Cutting an 11-site piece of the triangular lattice into fragments: lower bounds in the Hubbard model

The sites, with one orbital each, lie on a triangular grid:

       1
 2   3   4       5   6
       7   8   9  10
        11

The 16 nearest-neighbour bonds are 2–3–4, 5–6, 7–8–9–10, 1–3, 1–4, 3–7, 4–7, 4–8, 5–9, 5–10, 6–10, 7–11 and 8–11. The Hamiltonian is H = −t Σ hᵢⱼ + U Σ nᵢ↑nᵢ↓, where hᵢⱼ = Σσ (c†ᵢσ cⱼσ + h.c.) hops along a bond. Here t = 1 and U = 3, so energies are in units of t.

We bound E₀, the lowest energy of this finite lattice model with 10 electrons, using interacting pieces of at most five sites.

Bounds are rounded outwards (lower ones down, upper ones up), unless marked “about”. Gaps and percentages come from the printed numbers.

From above, the best determinant found, which breaks spin symmetry with |n↑ − n↓| up to 0.73, gives −8.993 and a Lanczos vector of spin 0 over 213,444 determinants gives E₀ ≤ −10.133, with a hopping energy of −14.1. For a lower bound, put xᵢ = nᵢ − 1 and qᵢ = xᵢ²/2. Since Σxᵢ = −1, the on-site terms equal 3Σqᵢ − 1.5, and any multiple μ(Σxᵢ + 1) can be subtracted. If H is cut into pieces, E₀ is at least the sum of their lowest eigenvalues, each taken over all electron numbers N and spins S (Anderson's bound).

Start with the bonds. Each term is shared equally among those of the 16 pieces that contain it. Here μ = −2.4, which leaves a constant of 0.9. Like pieces share a row.

piece | how many | N, S | energy ≥
−h₁₃ + 1.5q₁ + 0.75q₃ + 1.2x₁ + 0.6x₃ | 4 | 2, 0 | −1.56491
−h₂₃ + 3q₂ + 0.75q₃ + 2.4x₂ + 0.6x₃ | 1 | 1, 1/2 | −1.61792
−h₃₄ + 0.75(q₃ + q₄) + 0.6(x₃ + x₄) | 5 | 2, 0 | −1.65986
−h₅₆ + q₅ + 1.5q₆ + 0.8x₅ + 1.2x₆ | 2 | 2, 0 | −1.49105
−h₅₉ + q₅ + q₉ + 0.8(x₅ + x₉) | 3 | 2, 0 | −1.56156
−h₈₉ + 0.75q₈ + q₉ + 0.6x₈ + 0.8x₉ | 1 | 2, 0 | −1.61613

So E₀ ≥ 0.9 − 4×1.56491 − 1.61792 − 5×1.65986 − 2×1.49105 − 3×1.56156 − 1.61613 = −24.55977. The pieces' ground states disagree: ⟨q₃⟩ is 0.170 in {2, 3} but 0.204 in {3, 7} (the symmetry-averaged trial state has 0.158). Moving a little of a term to the piece where it contributes the higher energy raises the sum.

The next table tunes the shares, then adds a free-electron piece that spans the whole graph (its minimum is −Σ|one-electron levels|), and then lets overlapping pieces trade terms Sᵢ·Sⱼ, xᵢxⱼ and longer hops that cancel in the sum. Each entry has its own tuned μ. A piece that lies inside a larger one is dropped.

pieces | how many | sites in each | equal | tuned | free piece | trades | gap/hopping energy | seconds
bonds | 16 | 2 | −24.56 | −24.32 | −13.85 | −13.85 | 26% | 1.4
stars (a site and its neighbours) | 6 | 4–5 | −12.23 | −10.86 | −10.86 | −10.76 | 4.4% | 3.6
connected triples | 24 | 3 | −17.46 | −14.40 | −12.63 | −12.39 | 16% | 4.7
connected sets of four | 34 | 4 | −16.57 | −11.57 | −11.46 | −11.24 | 7.9% | 23

For the stars, the three steps remove 65%, 0% and 5% of the equal shares' gap. Without the free piece, the tuned bonds do worse than simply dropping U, which gives about −15.70.

Here is a whole certificate on the stars, with the shares from the column “tuned” rounded. Here μ = −0.07, which leaves a constant of −1.43. A piece's slack is its mean in the trial state less its bound.

piece | copies | N, S | energy ≥ | slack
−0.75h₁₃ − 0.39h₁₄ − h₂₃ − 0.64h₃₄ − 0.58h₃₇ − 0.26h₄₇ + 1.36q₁ + 3q₂ + 2.57q₃ + 0.87q₄ − 0.02q₇ + 0.04(x₁ + x₄) + 0.07x₂ + 0.08x₃ − 0.03x₇ | 1 | 4, 0 | −2.192 | 0.093
−0.25h₁₃ − 0.61h₁₄ − 0.3h₃₄ − 0.15h₃₇ − 0.23h₄₇ − 0.29h₄₈ − 0.07h₇₈ + 1.64q₁ + 0.28q₃ + 1.75q₄ + 0.24q₇ + 0.13q₈ + 0.03x₁ − 0.07x₃ + 0.06x₄ + 0.02x₇ + 0.07x₈ | 1 | 5, 1/2 | −1.077 | 0.116
−0.06h₃₄ − 0.27h₃₇ − 0.22h₄₇ − 0.14h₄₈ − 0.3h₇₈ − 0.57h₇,₁₁ − 0.23h₈,₁₁ + 0.15q₃ + 0.2q₄ + 1.82q₇ + 0.23q₈ + 1.5q₁₁ + 0.06x₃ + 0.01x₄ + 0.09x₇ − 0.08x₈ + 0.04x₁₁ | 1 | 5, 1/2 | −0.993 | 0.120
−0.29h₄₇ − 0.57h₄₈ − 0.63h₇₈ − 0.43h₇,₁₁ − 0.84h₈₉ − 0.77h₈,₁₁ + 0.18q₄ + 0.96q₇ + 2.59q₈ + 1.01q₉ + 1.5q₁₁ − 0.04x₄ − 0.01x₇ + 0.05x₈ + 0.37x₉ + 0.03x₁₁ | 1 | 5, 1/2 | −2.218 | 0.262
−(h₅₆ + h₆,₁₀) − 0.89(h₅₉ + h₉,₁₀) − 0.95h₅,₁₀ + 2.89(q₅ + q₁₀) + 3q₆ + 1.37q₉ + 0.04(x₅ + x₁₀) + 0.07x₆ − 0.33x₉ | 1 | 3, 1/2 | −2.621 | 0.079
−0.11(h₅₉ + h₉,₁₀) − 0.05h₅,₁₀ − 0.16h₈₉ + 0.11(q₅ + q₁₀) + 0.05q₈ + 0.62q₉ + 0.03(x₅ + x₈ + x₉ + x₁₀) | 1 | 4, 0 | −0.337 | 0.064

So E₀ ≥ −1.43 − 2.192 − 1.077 − 0.993 − 2.218 − 2.621 − 0.337 = −10.868. The slacks add up to 0.734, which is this certificate's gap up to rounding, and 36% of that lies in the piece on {4, 7, 8, 9, 11}. The best entry in the table of all the cuts gives −10.76 ≤ E₀ ≤ −10.133.